Grand potential of free fermions on the dual bow-tie lattice with two types of bond at T = 1

The infinite dual bow-tie lattice has sites A, B and C in each cell (r₁,r₂). With a bare letter meaning cell 0, the bonds of type 1 are the translates of A–B, A–B(1,0) and A–C(0,−1); those of type 2 are the translates of B–C and B–C(−1,0). Spinless fermions hop with the one-particle matrix h, whose elements are −3 on type 1 and −1 on type 2, with site energies 0 on A, C and 2 on B measured from the chemical potential. With Boltzmann's constant 1, bound W = 1/3 − T ln 2 − Ω, where Ω is the grand potential per site.

Bounds are rounded outwards (lower ones down, upper ones up), and the gaps between them come from the printed numbers.

Over h's eigenvalues ε, Ω = ⟨ε⟩/2 − T⟨ln 2cosh(ε/2T)⟩. So W is the mean of g(x) = ln cosh((1/2)√x) over the spectrum of x = h². As a sum of T ln(1 + x/ν²) over Matsubara frequencies ν, g has derivatives of alternating sign. The absolute entries of h map the site weights (5, 6, 3) to (45, 48, 27), at most 9 times as much, so x ≤ 81.

Summing the squares in a row of hᵏ gives the diagonal of h²ᵏ.
At A, h²: 3×3² = 27; h⁴: 27² + 2×9² + 3×6² + 4×3² = 1035; h⁶: 2×129² + 87² + 36² + 4×30² + 4×18² + 12² + 4×9² + 4×6² = 47655; h⁸: 1035² + 2×567² + 2×438² + 312² + 2×210² + 2×186² + 3×120² + 2×90² + 2×81² + 2×60² + 2×57² + 54² + 2×36² + 2×30² + 4×27² + 4×18² = 2450367.
At B, h²: 2×3² + 2² + 2×1² = 24; h⁴: 24² + 2×10² + 2×9² + 2×6² + 2×3² + 2×2² = 1036; h⁶: 2×129² + 88² + 2×43² + 2×40² + 2×30² + 4×18² + 2×10² + 4×9² + 2×6² = 51616; h⁸: 1036² + 2×610² + 2×438² + 2×414² + 2×210² + 2×146² + 2×120² + 2×100² + 2×99² + 2×81² + 2×72² + 2×57² + 2×40² + 4×36² + 4×27² + 2×9² = 2784660.
At C, h²: 3² + 2×1² = 11; h⁴: 11² + 2×9² + 6² + 2×3² + 2×2² + 2×1² = 347; h⁶: 87² + 2×43² + 2×30² + 4×18² + 12² + 2×10² + 4×9² + 2×6² + 4² + 2×2² = 15127; h⁸: 2×414² + 347² + 312² + 2×186² + 2×146² + 2×143² + 120² + 2×99² + 2×60² + 54² + 2×40² + 2×36² + 2×30² + 4×27² + 4×18² + 2×10² + 2×9² = 769551.

For k = 0, 1, …, the moments mₖ = ⟨xᵏ⟩ begin 1, 62/3, 806, 114398/3, 2001526, 336753662/3, 6591275546. The means of (81 − x)xᵏ begin 181/3, 868, 81460/3, 1087220, 149617156/3, 2501073328.

A Gauss, Radau or Lobatto rule replaces the spectrum by a few weighted nodes with the same moments up to order K, fixing none, one or both ends of x's range as nodes. The others are the roots of a polynomial that is orthogonal under the weight which vanishes at those ends. The rule integrates a Hermite interpolant of g, whose remainder has one sign, so rules with a node at 0 give lower bounds and the others upper bounds.
K = 1: Lobatto gives (181/243) g(0) + (62/243) g(81), so W ≥ 0.971.
   Gauss gives g(62/3), so W ≤ 1.591.
K = 2: Radau gives (55/117) g(0) + (62/117) g(39), so W ≥ 1.288.
   Radau gives 0.9057 g(2604/181) + 0.09427 g(81) ≈ 1.110 + 0.359, so W ≤ 1.469.
K = 3: Lobatto gives 0.4023 g(0) + 0.55810 g(31.283) + 0.03960 g(81) ≈ 0 + 1.1760 + 0.1508, so W ≥ 1.326.
   Gauss, from the roots of 1705x² − 96639x + 622976, gives 0.6834 g(7.417) + 0.31663 g(49.263) ≈ 0.5003 + 0.8920, so W ≤ 1.393.
K = 4: Radau, from the roots of 38936x² − 2989671x + 44755225, gives 0.3207 g(0) + 0.48996 g(20.378) + 0.18938 g(56.406) ≈ 0 + 0.7716 + 0.5800, so W ≥ 1.351.
   Radau, from the roots of x² − 47.497x + 233.27, gives 0.6057 g(5.563) + 0.3747 g(41.93) + 0.01957 g(81) ≈ 0.3492 + 0.9540 + 0.0745, so W ≤ 1.378.

Gaps are relative to the last row's midpoint, W ≈ 1.36, and some odd K are skipped.
K | W ≥ | W ≤ | gap/W
5 | 1.356 | 1.368 | 0.88%
6 | 1.3606 | 1.3652 | 0.34%
7 | 1.3614 | 1.3634 | 0.15%
8 | 1.36216 | 1.36300 | 0.062%
10 | 1.36248 | 1.36264 | 0.012%
12 | 1.362548 | 1.362580 | 0.0024%
14 | 1.3625591 | 1.3625658 | 0.00049%
16 | 1.3625610 | 1.3625624 | 0.00010%
These rules and 20 exact moments took 0.2 s. The high-temperature series begins with about 2.583 − 4.198 + 13.24 − 52.74 ≈ −41.12, with growing terms. At K = 8, knowing only x ≤ 162 gives W ≤ 1.36319, and having no ceiling W ≤ 1.36337, which multiply the gap by 1.2 and 1.4.

Now reverse the hopping's sign on the bonds A–C(0,−1) and B–C and their translates.
At A, h²: 3×3² = 27; h⁴: 27² + 2×9² + 2×6² + 4×3² = 999; h⁶: 2×123² + 87² + 36² + 4×24² + 2×18² + 4×9² + 4×6² = 42543.
At B, h²: 2×3² + 2² + 2×1² = 24; h⁴: 24² + 2×9² + 2×8² + 2×6² + 2×3² + 2×2² = 964; h⁶: 2×123² + 88² + 2×32² + 2×25² + 2×24² + 2×18² + 4×9² + 2×8² + 2×6² = 43624.
At C, h²: 3² + 2×1² = 11; h⁴: 11² + 2×9² + 2×3² + 2×2² + 2×1² = 311; h⁶: 87² + 2×25² + 2×24² + 2×18² + 4×9² + 2×8² + 2×6² + 4² + 2×2² = 11167.
The moments become 1, 62/3, 758, 97334/3, 1520086, 226300982/3, …, first differing at m₂. With the same K for both models, it takes K = 5 to prove that this lowers Ω, by W ≥ 1.3684 against the old bound to more digits, W ≤ 1.3675.